Two-electron density-matrix bounds for CH₃SH⁺, (7e, 7o)

The model geometry is Cs, with these bond lengths in Å: C–S 1.78; C–H1 1.09; C–H2, C–H3 1.10; S–H4 1.36. Angles: H1–C–S 108°, H2–C–S 109°, H4–S–C 99°. Dihedrals: H2–C–S–H4 59°, H1–C–S–H4 180°. H is the Coulomb Hamiltonian of 7 electrons in the 7 natural orbitals of a ²A″ CASSCF/cc-pVDZ solution, with 9 inner orbitals (7 a′, 2 a″) kept full. This finite model is defined by its integrals in double precision, and its lower bounds say nothing about the continuum.

Orbitals (Cs labels; main atomic weights):
1 (a′): σ(C–H1); C 2p 44%, H1 1s 37%
2 (a′): σ(C–S, S–H4); S 3p 55%, C 2p 23%
3 (a′): σ(C–S, S–H4); S 3p 49%, H4 1s 28%
4 (a″): S 3p
5 (a′): σ*(S–H4); H4 1s 52%, S 3p 30%
6 (a′): σ*(C–S); S 3p 38%, C 2p 35%
7 (a′): σ*(C–H1); H1 1s 53%, C 2p 33%

The determinant Φ with occupations |2221000⟩ and unpaired spins up lies at −437.4140 hartree. E is H's lowest doublet eigenvalue, in millihartree (mEh) from there, and −E will be called the correlation energy. How closely does each positivity condition bound E, and what does it forbid?

Energy bounds are rounded outwards (lower ones down, upper ones up). The gaps and percentages that follow come from the printed numbers, and are rounded down where marked ≥.

⟨H⟩ is linear in the one- and two-electron density matrices (the moments), so its minimum under conditions that every state obeys is a lower bound, here certified in interval arithmetic. The minimizing moments are called the optimum. With annihilators a, occupations n = a†a and their total N, ⟨B†B⟩ ≥ 0 for any linear combination B of monomials aa (D), a†a† (Q) or a†a (G). For aaa (T1) or a†aa (T2), the three-electron terms cancel in ⟨B†B + BB†⟩ ≥ 0. With S_z = S = 1/2, the sum rules are ⟨X(N↑ − 4)⟩ = ⟨X(N↓ − 3)⟩ = ⟨XS₊⟩ = 0 for X = 1 or a†a. They fix 6 ↑↑, 12 ↑↓ and 3 ↓↓ electron pairs, and 3, 12 and 6 hole pairs. The 1,107 distinct moments fill blocks of these sizes.
operators | A′ | A″
D, Q, ΔS_z = 0 | 37 | 12
D, Q, ΔS_z = ±1 | 15 | 6
G, ΔS_z = 0 | 74 | 24
G, ΔS_z = ±1 | 37 | 12
T1, ΔS_z = ±1/2 | 96 | 51
T1, ΔS_z = ±3/2 | 20 | 15
T2, ΔS_z = ±1/2 | 330 | 160
T2, ΔS_z = ±3/2 | 96 | 51

H couples Φ by V = 143 mEh to a function with occupations |0221002⟩ that lies Δ = 1922 above it, so those two alone reach about Δ/2 − √(V² + Δ²/4) = −11. Full CI (364 ²A″ functions) gives a state Ψ with the leading weights |2221000⟩ 0.966, |0221002⟩ 0.0054, |2201200⟩ 0.0051, |2111200⟩ 0.0033, |2111020⟩ 0.0030, |2021020⟩ 0.0027 and occupations 1.982, 1.979, 1.973, 1.000, 0.025, 0.023, 0.018. Ψ proves E ≤ −52.5470 and is numerically exact, so a lower bound's gap to that is its own slack. Among cheaper upper bounds, CISD (109 functions) gives −51.32, CISDT (255 functions) gives −51.55 and CISDTQ (345 functions) gives −52.5392, with excitations counted by orbital occupations.

In the ladder, Pauli caps each spin orbital at one electron. An eigenvalue is the least value of a condition's mean square over B with coefficients of norm 1, and the last column has those below −10⁻⁵ of the next two conditions, at each optimum.
conditions | E ≥ | gap | gap over −E | seconds | eigenvalues
D | −3088 | 3035.453 | 5777% | 1.2 | Q −2.5, G −8.8
D+Pauli | −1898 | 1845.453 | 3512% | 0.9 | Q −1.0, G −4.1
DQ | −135.6 | 83.053 | 158% | 1.2 | G −0.25, T1 −0.11
DG | −57.18 | 4.633 | 8.8% | 1.8 | Q −0.016, T1 −0.015
DQG | −55.67 | 3.123 | 5.9% | 1.9 | T1 −0.0032, T2 −0.0063
DQG+T1 | −53.071 | 0.524 | 1.0% | 3.8 | T2 −0.0015
DQG+T2 | −52.5876 | 0.0406 | 0.077% | 20 | –
DQG+T1+T2 | −52.5868 | 0.0398 | 0.076% | 21 | –

D alone lets orbital 1 [σ(C–H1)] hold 3.34 electrons, and Pauli closes 39% of the D gap.

The D+Pauli optimum violates Q, for example on orbital 1 [σ(C–H1)]. For B = a†₁↑a†₁↓, B†B = (1−n₁↑)(1−n₁↓) = 1 − n₁↑ − n₁↓ + n₁↑n₁↓ has the mean 0.007 in Ψ, but −0.816 in that optimum. In all, Q closes 95% of the D+Pauli gap. Imposing this inequality alone gives E ≥ −1701, or 11% of the gain from Q.

The DQ optimum violates G, for example on orbitals 4 [S 3p] and 7 [σ*(C–H1)]. For B = a†₇↑a₄↓, B†B = n₄↓(1−n₇↑) = n₄↓ − n₄↓n₇↑ has the mean 0.002 in Ψ, but −0.032 in that optimum. In all, G closes 96% of the DQ gap. Imposing this inequality alone gains next to nothing. All of G on these 2 orbitals gives E ≥ −135.4, or 0.3% of the gain from G.

The DG optimum violates Q, for example on orbitals 3 [σ(C–S, S–H4)], 5 [σ*(S–H4)] and 6 [σ*(C–S)]. Take B₁ = a†₅↑a†₅↓, B₂ = a†₆↑a†₆↓ and B₃ = a†₃↑a†₃↓.
rounded mean of | Ψ | DG
B₁†B₁ = (1−n₅↑)(1−n₅↓) = 1 − n₅↑ − n₅↓ + n₅↑n₅↓ | 0.9853 | 0.9855
B₂†B₂ = (1−n₆↑)(1−n₆↓) = 1 − n₆↑ − n₆↓ + n₆↑n₆↓ | 0.9850 | 0.9846
B₃†B₃ = (1−n₃↑)(1−n₃↓) = 1 − n₃↑ − n₃↓ + n₃↑n₃↓ | 0.0079 | 0.0064
B₁†B₂ = a₅↓a₅↑a†₆↑a†₆↓ = a†₆↑a†₆↓a₅↓a₅↑ | 0.0019 | 0.0061
B₁†B₃ = a₅↓a₅↑a†₃↑a†₃↓ = a†₃↑a†₃↓a₅↓a₅↑ | −0.0713 | −0.0797
B₂†B₃ = a₆↓a₆↑a†₃↑a†₃↓ = a†₃↑a†₃↓a₆↓a₆↑ | −0.0425 | −0.0597
For B = B₁ + B₂ + 11B₃, the last column gives ⟨B†B⟩ = 0.9855 + 0.9846 + 121×0.0064 + 2×0.0061 − 22×0.0797 − 22×0.0597 = −0.3101, against 0.4264 in Ψ. In all, Q closes 33% of the DG gap. Imposing this 3×3 block alone gives E ≥ −57.05, or 8.6% of the gain from Q. All of Q on these 3 orbitals gives E ≥ −56.95, or 15% of that gain.

The DQG optimum violates T1, for example on orbitals 4 [S 3p], 5 [σ*(S–H4)] and 6 [σ*(C–S)]. Take B₁ = a₆↑a₄↓a₄↑ and B₂ = a₅↑a₄↓a₄↑ (braces are anticommutators).
rounded mean of | Ψ | DQG
{B₁†, B₁} = n₄↑n₄↓n₆↑ + (1−n₄↑)(1−n₄↓)(1−n₆↑) = 1 − n₄↑ − n₄↓ − n₆↑ + n₄↑n₄↓ + n₄↑n₆↑ + n₄↓n₆↑ | 0.0000 | 0.0002
{B₂†, B₂} = n₄↑n₄↓n₅↑ + (1−n₄↑)(1−n₄↓)(1−n₅↑) | 0.0000 | 0.0002
{B₁†, B₂} = [n₄↑n₄↓ − (1−n₄↑)(1−n₄↓)]a†₆↑a₅↑ = −(1 − n₄↑ − n₄↓)a†₆↑a₅↑ | 0.0000 | −0.0009
In the last column the cross term's size exceeds the Cauchy–Schwarz limit √(0.0002×0.0002) = 0.0002. For B = B₁ + B₂, ⟨B†B + BB†⟩ = 0.0002 + 0.0002 − 2×0.0009 = −0.0014, against 0.0000 in Ψ. In all, T1 closes 83% of the DQG gap. Imposing this 2×2 block alone gains next to nothing. All of T1 on these 3 orbitals gains next to nothing.

The DQG optimum violates T2, for example on orbitals 4 [S 3p], 5 [σ*(S–H4)] and 6 [σ*(C–S)]. Take B₁ = a†₅↑a₄↓a₄↑ and B₂ = a†₆↑a₄↓a₄↑.
rounded mean of | Ψ | DQG
{B₁†, B₁} = n₄↑n₄↓(1−n₅↑) + (1−n₄↑)(1−n₄↓)n₅↑ = n₅↑ + n₄↑n₄↓ − n₄↑n₅↑ − n₄↓n₅↑ | 0.0000 | 0.0001
{B₂†, B₂} = n₄↑n₄↓(1−n₆↑) + (1−n₄↑)(1−n₄↓)n₆↑ | 0.0000 | 0.0001
{B₁†, B₂} = −[n₄↑n₄↓ − (1−n₄↑)(1−n₄↓)]a†₆↑a₅↑ = (1 − n₄↑ − n₄↓)a†₆↑a₅↑ | 0.0000 | 0.0009
In the last column the cross term's size exceeds the Cauchy–Schwarz limit √(0.0001×0.0001) = 0.0001. For B = B₁ − B₂, ⟨B†B + BB†⟩ = 0.0001 + 0.0001 − 2×0.0009 = −0.0016, against 0.0000 in Ψ. In all, T2 closes 99% of the DQG gap. Imposing this 2×2 block alone gains next to nothing. All of T2 on these 3 orbitals gives E ≥ −55.65, or 0.6% of the gain from T2.

T2 closes 92% of the DQG+T1 gap. Its eigenvalue −0.0015 at that optimum belongs to B = 0.34 n₅↑a₃↑ + 0.30 n₇↑a₁↑ + 0.27 n₅↓a₃↑ + 0.26 n₇↓a₁↑ + 0.25 a†₂↓a₃↓a₃↑ + …

The optima's moments, here and above, are uncertified. In this selection, n with no arrow counts both spins, and S is an orbital's spin.
rounded mean of | Ψ | DQG+T1+T2 | DQG+T1 | DQG | DQ
n₁ | 1.982 | 1.982 | 1.982 | 1.981 | 1.865
n₂ | 1.979 | 1.979 | 1.978 | 1.976 | 1.915
n₃ | 1.973 | 1.973 | 1.972 | 1.972 | 1.903
n₄ | 1.000 | 1.000 | 1.000 | 1.000 | 1.004
n₅ | 0.025 | 0.025 | 0.026 | 0.026 | 0.082
n₆ | 0.023 | 0.024 | 0.024 | 0.026 | 0.095
n₇ | 0.018 | 0.018 | 0.018 | 0.019 | 0.136
a†₇↑a†₇↓a₁↓a₁↑ | −0.074 | −0.074 | −0.074 | −0.076 | −0.120
a†₅↑a†₅↓a₃↓a₃↑ | −0.071 | −0.071 | −0.071 | −0.077 | −0.125
a†₆↑a†₆↓a₂↓a₂↑ | −0.052 | −0.052 | −0.052 | −0.055 | −0.109
S₂·S₃ | −0.006 | −0.006 | −0.006 | −0.004 | −0.007

So −52.5868 ≤ E ≤ −52.5470. CISD provably holds at least 51.32/55.67 ≥ 92.1% of the correlation energy by DQG, and 51.32/52.5868 ≥ 97.5% by DQG+T1+T2.